# Decoupling the two spins with squares of Cholesky vectors: one C–C π bond and two lone pairs of the molecule OC=NC1=CO1

The molecule C₃H₃NO₂ (SMILES OC=NC1=CO1, with its heavy atoms numbered from the left). Bond lengths in Å: C4–C5 1.32. We keep 6 electrons in 4 localized RHF/6-31G orbitals, and freeze the other 38. Filled in the mean field: 1 = sp(N), 2 = p(O6), 3 = π(C4–C5). Empty: 4 = π*(C4–C5). The exchange integrals (pq|pq) listed below are rounded up, to keep the repulsion positive.

H = Σ h_pq E_pq + ½ Σ (pq|rs) (E_pq E_rs − δ_qr E_ps), where E_pq = a†_p↑ a_q↑ + a†_p↓ a_q↓. It is defined by these rounded integrals, in units of 5 millihartree, with h_pq = h_qp and (pq|rs) = (qp|rs) = (rs|pq). Any others are zero.
h11 = −423, h22 = −456, h33 = −389, h44 = −360, h12 = 5, h13 = 12, h14 = 4, h23 = −24, h24 = 5, h34 = −19
(11|11) = 136, (11|22) = 43, (11|33) = 44, (11|44) = 67, (22|22) = 150, (22|33) = 60, (22|44) = 70, (33|33) = 100, (33|44) = 84, (44|44) = 100
(12|12) = 1, (13|13) = 2, (14|14) = 9, (23|23) = 2, (24|24) = 7, (34|34) = 23
(11|12) = 2, (11|13) = 1, (11|14) = 20, (11|23) = 3, (11|24) = 5, (11|34) = 13, (22|12) = 1, (22|13) = −2, (22|14) = −6, (22|23) = −2, (22|24) = −19, (22|34) = 5, (33|12) = −1, (33|13) = 1, (33|14) = −8, (33|23) = −1, (33|24) = 5, (33|34) = −13, (44|12) = −2, (44|13) = −3, (44|14) = −7, (44|23) = 3, (44|24) = 6, (44|34) = 11
(12|14) = 1, (12|24) = −1, (13|14) = 2, (13|23) = −1, (13|34) = −4, (14|24) = −1, (14|34) = −1, (23|24) = 1, (23|34) = 4, (24|34) = 2

Proved bounds are rounded outwards, and the gaps between them come from the printed numbers. Means, estimates and other approximate numbers below are rounded one at a time, so a list of them can miss its exact total in the last digit, and one that shows as zero may just be small. The bounds and gains that are used to compare choices come from unrounded coefficients, so a proof with rounded ones can differ from them. Choices that are combined are tuned again together, so their gains do not simply add.

The aim is to bound the lowest energy E of 6 electrons from below. Every level has a state with three electrons of each spin. One spin then has 4 states, against 16 for both together. So the plan is to pay for the repulsion between opposite spins with squares, and to solve what is left for each spin exactly.

## A trial state

H is small enough to diagonalize numerically, so we use the ground state and its energy to choose a short trial state, allowing up to seven configurations and 26 determinants in all. For an upper bound, mix these configurations, where |22↑↓⟩ means a†_1↑ a†_1↓ a†_2↑ a†_2↓ a†_3↑ a†_4↓ acting on the vacuum, and so on:
φ1 = |2220⟩
φ2 = |2202⟩
φ3 = |0222⟩
φ4 = |2022⟩
φ5 = |22↑↓⟩ − |22↓↑⟩
The determinant |2220⟩ has the energy −2·423 − 2·456 − 2·389 + 136 + 150 + 100 + 4·43 + 4·44 + 4·60 − 2·1 − 2·2 − 2·2 = −1572. By the Slater–Condon rules, the lower triangle of ⟨φi|H + 1572|φj⟩ is
φ1: 0
φ2: 23, 166
φ3: 9, 2, 304
φ4: 7, 2, 1, 276
φ5: 2, 50, −4, −2, 180
Take ψ = 50 φ1 − 7 φ2 − φ3 − φ4 + φ5. Then ⟨ψ|H + 1572|ψ⟩ = −9236 and ⟨ψ|ψ⟩ = 2553, so E ≤ −1572 − 9236/2553 ≤ −1575.61.

## The repulsion between the spins

For one spin, let δn1 be the occupation of orbital 1 less its value in φ1, let T12 = a†_1 a_2 + a†_2 a_1, and so on, and let X_pq be δn_p for p = q and T_pq for p < q. Then
H = −680 + H↑ + H↓ + C, with C = Σ (pq|rs) X_pq↑ X_rs↓.
Here H↑ has all the terms that act only on up electrons, along with the mean field of the down electrons in φ1, and likewise H↓. Eliminate δn4, since the δn add up to zero, and factorize C by Cholesky's method, each time taking the largest remaining diagonal element among the T that excite φ1. With the vectors rounded, and their weights lowered to keep the rest positive,
C = 22.8 L1↑ L1↓ + 8.9 L2↑ L2↓ + 6.6 L3↑ L3↓ + C′
L1 = T34 + 0.09 δn1 − 0.26 δn2 − 1.04 δn3 − 0.17 T13 − 0.04 T14 + 0.17 T23 + 0.09 T24
L2 = T14 + 3.02 δn1 + 0.09 δn2 − 0.22 δn3 + 0.11 T12 + 0.21 T13 + 0.02 T23 − 0.1 T24 − 0.01 T34
L3 = T24 + 0.22 δn1 − 3.63 δn2 + 0.14 δn3 − 0.13 T12 + 0.08 T13 + 0.1 T23 − 0.01 T34
Exact elimination shows that the matrix of C′ is positive too, so C′ is a sum of more such terms.

## The plain squares

The square (L↑ + L↓)² shows that L↑ L↓ ≥ −½ L↑² − ½ L↓². Using this for every term cancels the repulsion within each spin too, and leaves each spin the one-electron operator
F = −465.5 − 51 δn1 − 30 δn2 − 44.5 δn3 + 12.5 δn4 + 8.5 T12 + 11.5 T13 + 12 T14 − 23.5 T23 − 9 T24 − 9.5 T34
Its lowest eigenvalue, rounded down and checked in exact arithmetic, gives Onsager's bound, E ≥ −680 − 2·469.19 = −1618.38, which is about 42.77 below the upper bound. In φ1, each T_ia from a filled to an empty orbital has ⟨T_ia²⟩ = 1, so these squares have the mean Σ (ia|ia) = 9 + 7 + 23 = 39.

## Squares that nearly vanish

Let A be the anti-Hermitian partner of L, with a†_i a_a − a†_a a_i in place of each such T_ia, and no other terms. Then L + A annihilates φ1. For any w > 0 and any y,
w |L↑ + y A↑ + L↓/4w|² = ½ L↑ L↓ + w |L↑ + y A↑|² + L↓²/16w,
where |B|² = B†B, and the same square with the spins exchanged pays for the other half. The plain square has w = ¼ and y = 0. With y near 1, a larger w lowers φ1 less, but lowers the state that L excites more. Suppose that L has the weight K, and that the state excited by its first T lies Δ above φ1 in F. If nothing else mattered, the best values would be w = √(Δ² + K²)/4K and y = Δ/√(Δ² + K²), and would raise the bound by K + Δ − √(Δ² + K²).

That estimate takes each vector alone, and ignores all other states and terms. The last column is what each really adds to those above it, with every w and y tuned (computed, not proved).

| vector | K | Δ | estimated w | estimated gain | computed gain |
| --- | --- | --- | --- | --- | --- |
| L1 | 22.8 | 57 | 0.7 | 18.41 | 13.04 |
| L2 | 8.9 | 63.5 | 1.8 | 8.28 | 10.16 |
| L3 | 6.6 | 42.5 | 1.6 | 6.09 | 8.63 |

Treat L1, L2 and L3, and keep the plain squares for the rest. Each spin is then left with the matrix F − Σ K (w |L + y A|² + L²/16w − ½ L²). Rounding can spoil the best w and y, so for a proof we tune them three times, with different safety margins, and keep the best rounded set.
Tuning gives (w, y) = (0.37, 0.87) for L1, (w, y) = (0.58, 1.03) for L2 and (w, y) = (0.31, 0.92) for L3. With one spin's occupations written in a row, the diagonal elements of its matrix are then about
1110: −452.5, 1101: −431.6, 1011: −430.1, 0111: −435.2
Its lowest eigenvector has a weight of about 0.00 on the mean field, and its lowest eigenvalue is at least −453.38. So E ≥ −680 − 2·453.38 = −1586.76.

The lower bound is at most 11.15 below the upper bound. Evaluating each nonnegative part in ψ shows where that slack lies.

| part | slack |
| --- | --- |
| the squares for L1 | 4.08 |
| the squares for L2 | 1.67 |
| the squares for L3 | 2.45 |
| the plain squares for the rest of C | 0.68 |
| each spin's matrix, above its lowest eigenvalue | 2.26 |
| rounding of the total and of the rows above | 0.01 |

## Recentring

Each spin can now move away from the mean field without paying for the repulsion between the two spins' displacements. To make it pay, measure each X from a new centre x. Then
C = Σ (pq|rs) [(X↑ − x)_pq (X↓ − x)_rs + x_pq (X↑ + X↓ − x)_rs].
Treat the first term as before, with the same A, and give each spin its own linear term and half of the constant. The best centres are the means of the X in the lowest state, or mixture of states, that results.

In the present eigenvector, the largest means are about −0.56 for δn3, 1.00 for δn4 and 0.93 for T23. A numerical search leads to the centres −0.01 for δn1, −0.03 for δn2, −0.07 for δn3, 0.11 for δn4, 0.04 for T12, −0.05 for T13, −0.04 for T14, 0.1 for T23, 0.02 for T24 and −0.04 for T34.
Tuning gives (w, y) = (0.44, 0.85) for L1, (w, y) = (0.63, 1.05) for L2 and (w, y) = (0.39, 0.98) for L3. With one spin's occupations written in a row, the diagonal elements of its matrix are then about
1110: −452.0, 1101: −433.3, 1011: −426.8, 0111: −436.6
Its lowest eigenvector has a weight of about 0.24 on the mean field, and its lowest eigenvalue is at least −452.11. So E ≥ −680 − 2·452.11 = −1584.22.

The lower bound is at most 8.61 below the upper bound. Evaluating each nonnegative part in ψ shows where that slack lies.

| part | slack |
| --- | --- |
| the squares for L1 | 3.09 |
| the squares for L2 | 1.64 |
| the squares for L3 | 2.10 |
| the plain squares for the rest of C | 0.84 |
| each spin's matrix, above its lowest eigenvalue | 0.93 |
| rounding of the total and of the rows above | 0.01 |

## Result

So −1584.22 ≤ E ≤ −1575.61 is proved for this Hamiltonian. The window is 8.61 wide (about 43 millihartree), against the 3.61 by which the upper bound lies below the mean-field determinant. Diagonalizing in floating point gives E ≈ −1575.74, which isn't part of the proof.

# The same method for two Be–Be σ bonds and one empty orbital of Be₅ as a flat ring with equal angles and spacing 2.00 Å

Be₅, as a flat ring with equal angles and spacing 2.00 Å. We keep 4 electrons in 5 localized RHF/6-31G orbitals, and freeze the other 16. Filled in the mean field: 1 = σ(Be2–Be3), 2 = σ(Be3–Be4). Empty: 3 = p(Be3), 4 = σ*(Be2–Be3), 5 = σ*(Be3–Be4). The exchange integrals (pq|pq) listed below are rounded up, to keep the repulsion positive.

H = Σ h_pq E_pq + ½ Σ (pq|rs) (E_pq E_rs − δ_qr E_ps), where E_pq = a†_p↑ a_q↑ + a†_p↓ a_q↓. It is defined by these rounded integrals, in millihartree, with h_pq = h_qp and (pq|rs) = (qp|rs) = (rs|pq). Any others are zero.
h11 = −1249, h22 = −1249, h33 = −1032, h44 = −710, h55 = −710, h12 = −79, h14 = 82, h15 = −17, h24 = 17, h25 = −82, h45 = 9
(11|11) = 430, (11|22) = 242, (11|33) = 318, (11|44) = 403, (11|55) = 257, (22|22) = 430, (22|33) = 318, (22|44) = 257, (22|55) = 403, (33|33) = 390, (33|44) = 322, (33|55) = 322, (44|44) = 404, (44|55) = 271, (55|55) = 404
(12|12) = 7, (13|13) = 33, (14|14) = 78, (15|15) = 11, (23|23) = 33, (24|24) = 11, (25|25) = 78, (34|34) = 27, (35|35) = 27, (45|45) = 12
(11|12) = 6, (11|15) = −15, (11|24) = −20, (11|25) = 43, (11|45) = 1, (22|12) = 6, (22|14) = −43, (22|15) = 20, (22|24) = 15, (22|45) = 1, (33|12) = 17, (33|14) = −62, (33|15) = 7, (33|24) = −7, (33|25) = 62, (33|45) = 2, (44|12) = 6, (44|15) = −11, (44|24) = −16, (44|25) = 49, (44|45) = 3, (55|12) = 6, (55|14) = −49, (55|15) = 16, (55|24) = 11, (55|45) = 3
(12|14) = −9, (12|15) = 4, (12|24) = −4, (12|25) = 9, (12|45) = −4, (13|23) = 21, (13|34) = −27, (13|35) = 17, (14|15) = −2, (14|24) = −4, (14|25) = −17, (14|45) = −8, (15|24) = −1, (15|25) = −4, (15|45) = −7, (23|34) = −17, (23|35) = 27, (24|25) = −2, (24|45) = 7, (25|45) = 8, (34|35) = −15

The aim is to bound the lowest energy E of 4 electrons from below. Every level has a state with two electrons of each spin. One spin then has 10 states, against 100 for both together.

## A trial state

H is small enough to diagonalize numerically, so we use the ground state and its energy to choose a short trial state, allowing up to seven configurations and 26 determinants in all. For an upper bound, mix these configurations, where |↑↓200⟩ means a†_1↑ a†_2↓ a†_3↑ a†_3↓ acting on the vacuum, and so on:
φ1 = |22000⟩
φ2 = |20002⟩ + |02020⟩
φ3 = |20200⟩ + |02200⟩
φ4 = |↑↓200⟩ − |↓↑200⟩
φ5 = |↑↑0↓↓⟩ − |↑↓0↓↑⟩ − |↓↑0↑↓⟩ + |↓↓0↑↑⟩
The determinant |22000⟩ has the energy −2·1249 − 2·1249 + 430 + 430 + 4·242 − 2·7 = −3182. By the Slater–Condon rules, the lower triangle of ⟨φi|H + 3182|φj⟩ is
φ1: 0
φ2: 156, 2208
φ3: 66, 54, 1306
φ4: −42, 0, −240, 930
φ5: 66, 120, 0, −30, 4930
Take ψ = 100 φ1 − 7 φ2 − 4 φ3 + 3 φ4 − φ5. Then ⟨ψ|H + 3182|ψ⟩ = −156568 and ⟨ψ|ψ⟩ = 10152, so E ≤ −3182 − 156568/10152 ≤ −3197.4.

## The repulsion between the spins

For one spin, let δn1 be the occupation of orbital 1 less its value in φ1, let T12 = a†_1 a_2 + a†_2 a_1, and so on, and let X_pq be δn_p for p = q and T_pq for p < q. Then
H = −1344 + H↑ + H↓ + C, with C = Σ (pq|rs) X_pq↑ X_rs↓.
Eliminate δn5, since the δn add up to zero, and factorize C by Cholesky's method, each time taking the largest remaining diagonal element among the T that excite φ1. With the vectors rounded, and their weights lowered to keep the rest positive,
C = 77 L1↑ L1↓ + 73 L2↑ L2↓ + 32 L3↑ L3↓ + 19 L4↑ L4↓ + 10 L5↑ L5↓ + 10 L6↑ L6↓ + C′
L1 = T14 + 0.63 δn1 + 0.08 δn2 − 0.17 δn3 + 0.63 δn4 − 0.12 T12 − 0.03 T15 − 0.05 T24 − 0.22 T25 − 0.1 T45
L2 = T25 + 0.72 δn1 + 0.02 δn2 + 0.8 δn3 + 0.8 δn4 + 0.09 T12 − 0.06 T15 − 0.04 T24 + 0.08 T45
L3 = T13 + 0.64 T23 − 0.82 T34 + 0.52 T35
L4 = T23 + 0.03 T13 − 0.01 T34 + 0.82 T35
L5 = T24 − 2.48 δn1 + 0.41 δn2 − 1.53 δn3 − 2.08 δn4 − 0.39 T12 − 0.01 T14 − 0.12 T15 + 0.01 T25 + 0.64 T45
L6 = T15 − 2.79 δn1 + 0.45 δn2 − 0.73 δn3 − 2.33 δn4 + 0.35 T12 + 0.03 T14 − 0.01 T24 − 0.01 T25 − 0.58 T45
Exact elimination shows that the matrix of C′ is positive too, so C′ is a sum of more such terms.

## The plain squares

The square (L↑ + L↓)² shows that L↑ L↓ ≥ −½ L↑² − ½ L↓². Using this for every term cancels the repulsion within each spin too, and leaves each spin the one-electron operator
F = −1041 − 184.5 δn1 − 184.5 δn2 − 15 δn3 + 344 δn4 + 344 δn5 − 67.5 T12 + 15 T14 − 16.5 T15 + 16.5 T24 − 15 T25 + 19.5 T45
Its lowest eigenvalue, rounded down and checked in exact arithmetic, gives Onsager's bound, E ≥ −1344 − 2·1042.8 = −3429.6, which is about 232.2 below the upper bound. In φ1, each T_ia from a filled to an empty orbital has ⟨T_ia²⟩ = 1, so these squares have the mean Σ (ia|ia) = 33 + 78 + 11 + 33 + 11 + 78 = 244.

## Squares that nearly vanish

The last column is what each really adds to those above it, with every w and y tuned (computed, not proved).

| vector | K | Δ | estimated w | estimated gain | computed gain |
| --- | --- | --- | --- | --- | --- |
| L1 | 77 | 528.5 | 1.7 | 71.4 | 68.8 |
| L2 | 73 | 528.5 | 1.8 | 68.0 | 62.1 |
| L3 | 32 | 169.5 | 1.3 | 29.0 | 37.5 |
| L4 | 19 | 169.5 | 2.2 | 17.9 | 8.8 |
| L5 | 10 | 528.5 | 13.2 | 9.9 | 6.5 |
| L6 | 10 | 528.5 | 13.2 | 9.9 | 6.2 |

Treat L1, L2, L3, L4, L5 and L6, and keep the plain squares for the rest.
Tuning gives (w, y) = (0.66, 0.98) for L1, (w, y) = (0.8, 0.99) for L2, (w, y) = (0.54, 0.98) for L3, (w, y) = (0.36, 0.79) for L4, (w, y) = (0.4, 1.06) for L5 and (w, y) = (0.37, 1.05) for L6. With one spin's occupations written in a row, the lowest diagonal elements of its matrix are then about
11000: −947, 10100: −902, 01100: −912, 10010: −545, 01010: −642, 00110: −645, 10001: −681, 00101: −679
Its lowest eigenvector has a weight of about 1.00 on the mean field, and its lowest eigenvalue is at least −947.9. So E ≥ −1344 − 2·947.9 = −3239.8.

The lower bound is at most 42.4 below the upper bound.

| part | slack |
| --- | --- |
| the squares for L1 | 6.1 |
| the squares for L2 | 4.0 |
| the squares for L3 | 5.9 |
| the squares for L4 | 5.9 |
| the squares for L5 | 3.4 |
| the squares for L6 | 3.6 |
| the plain squares for the rest of C | 6.3 |
| each spin's matrix, above its lowest eigenvalue | 7.2 |

## Recentring

Each spin can now move away from the mean field without paying for the repulsion between the two spins' displacements. To make it pay, measure each X from a new centre x.

In the present eigenvector, the largest means are about 0.03 for T15, −0.03 for T24 and 0.04 for T25. A numerical search leads to the centres −0.08 for δn1, −0.06 for δn2, 0.14 for δn3, 0.14 for T12, 0.05 for T14, 0.02 for T15, −0.02 for T24 and −0.04 for T25.
Tuning gives (w, y) = (0.89, 0.97) for L1, (w, y) = (1.04, 1) for L2, (w, y) = (0.68, 0.97) for L3, (w, y) = (0.45, 0.86) for L4, (w, y) = (0.48, 1.03) for L5 and (w, y) = (0.44, 1.02) for L6. With one spin's occupations written in a row, the lowest diagonal elements of its matrix are then about
11000: −943, 10100: −912, 01100: −918, 10010: −577, 01010: −707, 00110: −737, 10001: −756, 00101: −775
Its lowest eigenvector has a weight of about 0.00 on the mean field, and its lowest eigenvalue is at least −944.1. So E ≥ −1344 − 2·944.1 = −3232.2.

The lower bound is at most 34.8 below the upper bound.

| part | slack |
| --- | --- |
| the squares for L1 | 3.3 |
| the squares for L2 | 2.2 |
| the squares for L3 | 4.1 |
| the squares for L4 | 4.4 |
| the squares for L5 | 3.2 |
| the squares for L6 | 3.7 |
| the plain squares for the rest of C | 8.2 |
| each spin's matrix, above its lowest eigenvalue | 5.7 |

## Result

So −3232.2 ≤ E ≤ −3197.4 is proved for this Hamiltonian. The window is 34.8 millihartree wide, against the 15.4 by which the upper bound lies below the mean-field determinant. Diagonalizing in floating point gives E ≈ −3198.1, which isn't part of the proof.

# The same method for two Be–Be σ bonds and one empty orbital of Be₅ as a flat ring with equal angles and spacing 2.45 Å

Be₅, as a flat ring with equal angles and spacing 2.45 Å. We keep 4 electrons in 5 localized RHF/6-31G orbitals, and freeze the other 16. Filled in the mean field: 1 = σ(Be2–Be3), 2 = σ(Be3–Be4). Empty: 3 = p(Be3), 4 = σ*(Be2–Be3), 5 = σ*(Be3–Be4). The exchange integrals (pq|pq) listed below are rounded up, to keep the repulsion positive.

H = Σ h_pq E_pq + ½ Σ (pq|rs) (E_pq E_rs − δ_qr E_ps), where E_pq = a†_p↑ a_q↑ + a†_p↓ a_q↓. It is defined by these rounded integrals, in millihartree, with h_pq = h_qp and (pq|rs) = (qp|rs) = (rs|pq). Any others are zero.
h11 = −1100, h22 = −1100, h33 = −952, h44 = −769, h55 = −769, h12 = −75, h14 = 75, h15 = −11, h24 = 11, h25 = −75, h45 = 16
(11|11) = 374, (11|22) = 211, (11|33) = 289, (11|44) = 363, (11|55) = 223, (22|22) = 374, (22|33) = 289, (22|44) = 223, (22|55) = 363, (33|33) = 378, (33|44) = 296, (33|55) = 296, (44|44) = 376, (44|55) = 235, (55|55) = 376
(12|12) = 8, (13|13) = 31, (14|14) = 82, (15|15) = 12, (23|23) = 31, (24|24) = 12, (25|25) = 82, (34|34) = 24, (35|35) = 24, (45|45) = 11
(11|12) = 9, (11|15) = −23, (11|24) = −24, (11|25) = 39, (11|45) = 5, (22|12) = 9, (22|14) = −39, (22|15) = 24, (22|24) = 23, (22|45) = 5, (33|12) = 27, (33|14) = −66, (33|15) = 6, (33|24) = −6, (33|25) = 66, (33|45) = 13, (44|12) = 9, (44|15) = −20, (44|24) = −22, (44|25) = 46, (44|45) = 9, (55|12) = 9, (55|14) = −46, (55|15) = 22, (55|24) = 20, (55|45) = 9
(12|14) = −15, (12|15) = 2, (12|24) = −2, (12|25) = 15, (12|45) = 1, (13|23) = 22, (13|34) = −25, (13|35) = 15, (14|15) = −4, (14|24) = −5, (14|25) = −16, (14|45) = −14, (15|24) = 4, (15|25) = −5, (15|45) = −4, (23|34) = −15, (23|35) = 25, (24|25) = −4, (24|45) = 4, (25|45) = 14, (34|35) = −10

The aim is to bound the lowest energy E of 4 electrons from below. Every level has a state with two electrons of each spin. One spin then has 10 states, against 100 for both together.

## A trial state

H is small enough to diagonalize numerically, so we use the ground state and its energy to choose a short trial state, allowing up to seven configurations and 26 determinants in all. For an upper bound, mix these configurations, where |↑↓200⟩ means a†_1↑ a†_2↓ a†_3↑ a†_3↓ acting on the vacuum, and so on:
φ1 = |22000⟩
φ2 = |20002⟩ + |02020⟩
φ3 = |20200⟩ + |02200⟩
φ4 = |↑↓200⟩ − |↓↑200⟩
φ5 = 2|↑↑0↓↓⟩ − |↑↓0↑↓⟩ − |↑↓0↓↑⟩ − |↓↑0↑↓⟩ − |↓↑0↓↑⟩ + 2|↓↓0↑↑⟩
φ6 = |↑↓020⟩ − |↓↑020⟩ + |↑↓002⟩ − |↓↑002⟩
φ7 = |200↑↓⟩ − |200↓↑⟩ + |020↑↓⟩ − |020↓↑⟩
The determinant |22000⟩ has the energy −2·1100 − 2·1100 + 374 + 374 + 4·211 − 2·8 = −2824. By the Slater–Condon rules, the lower triangle of ⟨φi|H + 2824|φj⟩ is
φ1: 0
φ2: 164, 1408
φ3: 62, 48, 1148
φ4: −44, 0, −136, 822
φ5: 120, 192, 0, 0, 9348
φ6: 20, −172, 0, 96, 0, 3080
φ7: −16, 156, −40, 0, 0, 64, 3168
Take ψ = 100 φ1 − 11 φ2 − 4 φ3 + 5 φ4 − φ5 − φ6 + φ7. Then ⟨ψ|H + 2824|ψ⟩ = −254814 and ⟨ψ|ψ⟩ = 10344, so E ≤ −2824 − 254814/10344 ≤ −2848.6.

## The repulsion between the spins

For one spin, let δn1 be the occupation of orbital 1 less its value in φ1, let T12 = a†_1 a_2 + a†_2 a_1, and so on, and let X_pq be δn_p for p = q and T_pq for p < q. Then
H = −1170 + H↑ + H↓ + C, with C = Σ (pq|rs) X_pq↑ X_rs↓.
Eliminate δn5, since the δn add up to zero, and factorize C by Cholesky's method, each time taking the largest remaining diagonal element among the T that excite φ1. With the vectors rounded, and their weights lowered to keep the rest positive,
C = 81 L1↑ L1↓ + 78 L2↑ L2↓ + 30 L3↑ L3↓ + 15 L4↑ L4↓ + 11 L5↑ L5↓ + 10 L6↑ L6↓ + C′
L1 = T14 + 0.56 δn1 + 0.09 δn2 − 0.24 δn3 + 0.56 δn4 − 0.18 T12 − 0.05 T15 − 0.06 T24 − 0.2 T25 − 0.17 T45
L2 = T25 + 0.61 δn1 + 0.02 δn2 + 0.79 δn3 + 0.7 δn4 + 0.15 T12 − 0.07 T15 − 0.06 T24 + 0.14 T45
L3 = T13 + 0.71 T23 − 0.81 T34 + 0.48 T35
L4 = T23 + 0.04 T13 + 0.14 T34 + 0.93 T35
L5 = T24 − 3.36 δn1 + 0.31 δn2 − 2.05 δn3 − 3.15 δn4 − 0.19 T12 − 0.01 T14 + 0.3 T15 − 0.03 T25 + 0.34 T45
L6 = T15 − 2.72 δn1 + 0.14 δn2 − 0.57 δn3 − 2.45 δn4 + 0.26 T12 + 0.01 T14 + 0.01 T24 − 0.02 T25 − 0.48 T45
Exact elimination shows that the matrix of C′ is positive too, so C′ is a sum of more such terms.

## The plain squares

The square (L↑ + L↓)² shows that L↑ L↓ ≥ −½ L↑² − ½ L↓². Using this for every term cancels the repulsion within each spin too, and leaves each spin the one-electron operator
F = −952 − 183.5 δn1 − 183.5 δn2 − 40 δn3 + 150.5 δn4 + 150.5 δn5 − 54 T12 + 12.5 T14 − 16.5 T15 + 16.5 T24 − 12.5 T25 + 36 T45
Its lowest eigenvalue, rounded down and checked in exact arithmetic, gives Onsager's bound, E ≥ −1170 − 2·954.5 = −3079, which is about 230.4 below the upper bound. In φ1, each T_ia from a filled to an empty orbital has ⟨T_ia²⟩ = 1, so these squares have the mean Σ (ia|ia) = 31 + 82 + 12 + 31 + 12 + 82 = 250.

## Squares that nearly vanish

The last column is what each really adds to those above it, with every w and y tuned (computed, not proved).

| vector | K | Δ | estimated w | estimated gain | computed gain |
| --- | --- | --- | --- | --- | --- |
| L1 | 81 | 334 | 1.1 | 71.3 | 64.2 |
| L2 | 78 | 334 | 1.1 | 69.0 | 59.0 |
| L3 | 30 | 143.5 | 1.2 | 26.9 | 39.0 |
| L4 | 15 | 143.5 | 2.4 | 14.2 | 7.1 |
| L5 | 11 | 334 | 7.6 | 10.8 | 10.3 |
| L6 | 10 | 334 | 8.4 | 9.9 | 6.6 |

Treat L1, L2, L3, L4, L5 and L6, and keep the plain squares for the rest.
Tuning gives (w, y) = (0.51, 0.95) for L1, (w, y) = (0.59, 0.98) for L2, (w, y) = (0.54, 0.99) for L3, (w, y) = (0.34, 0.78) for L4, (w, y) = (0.38, 1.1) for L5 and (w, y) = (0.35, 1.1) for L6. With one spin's occupations written in a row, the lowest diagonal elements of its matrix are then about
11000: −860, 10100: −831, 01100: −840, 10010: −640, 01010: −707, 00110: −724, 10001: −734, 00101: −749
Its lowest eigenvector has a weight of about 0.00 on the mean field, and its lowest eigenvalue is at least −861.5. So E ≥ −1170 − 2·861.5 = −2893.

The lower bound is at most 44.4 below the upper bound.

| part | slack |
| --- | --- |
| the squares for L1 | 6.8 |
| the squares for L2 | 4.6 |
| the squares for L3 | 5.2 |
| the squares for L4 | 5.1 |
| the squares for L5 | 4.2 |
| the squares for L6 | 3.9 |
| the plain squares for the rest of C | 6.0 |
| each spin's matrix, above its lowest eigenvalue | 8.5 |
| rounding of the total and of the rows above | 0.1 |

## Recentring

Each spin can now move away from the mean field without paying for the repulsion between the two spins' displacements. To make it pay, measure each X from a new centre x.

In the present eigenvector, the largest means are about −0.61 for δn1, 1.00 for δn3 and 0.97 for T12. A numerical search leads to the centres −0.1 for δn1, −0.07 for δn2, 0.15 for δn3, 0.01 for δn4, 0.01 for δn5, 0.15 for T12, 0.08 for T14, 0.04 for T15, −0.04 for T24 and −0.06 for T25.
Tuning gives (w, y) = (0.66, 0.92) for L1, (w, y) = (0.75, 0.98) for L2, (w, y) = (0.68, 0.96) for L3, (w, y) = (0.42, 0.83) for L4, (w, y) = (0.43, 1) for L5 and (w, y) = (0.43, 1.02) for L6. With one spin's occupations written in a row, the lowest diagonal elements of its matrix are then about
11000: −856, 10100: −836, 01100: −840, 01010: −745, 00110: −781, 10001: −784, 00101: −812, 00011: −692
Its lowest eigenvector has a weight of about 0.99 on the mean field, and its lowest eigenvalue is at least −857.2. So E ≥ −1170 − 2·857.2 = −2884.4.

The lower bound is at most 35.8 below the upper bound.

| part | slack |
| --- | --- |
| the squares for L1 | 3.8 |
| the squares for L2 | 2.5 |
| the squares for L3 | 3.6 |
| the squares for L4 | 4.0 |
| the squares for L5 | 3.8 |
| the squares for L6 | 4.3 |
| the plain squares for the rest of C | 7.8 |
| each spin's matrix, above its lowest eigenvalue | 5.9 |
| rounding of the total and of the rows above | 0.1 |

## Result

So −2884.4 ≤ E ≤ −2848.6 is proved for this Hamiltonian. The window is 35.8 millihartree wide, against the 24.6 by which the upper bound lies below the mean-field determinant. Diagonalizing in floating point gives E ≈ −2849.6, which isn't part of the proof.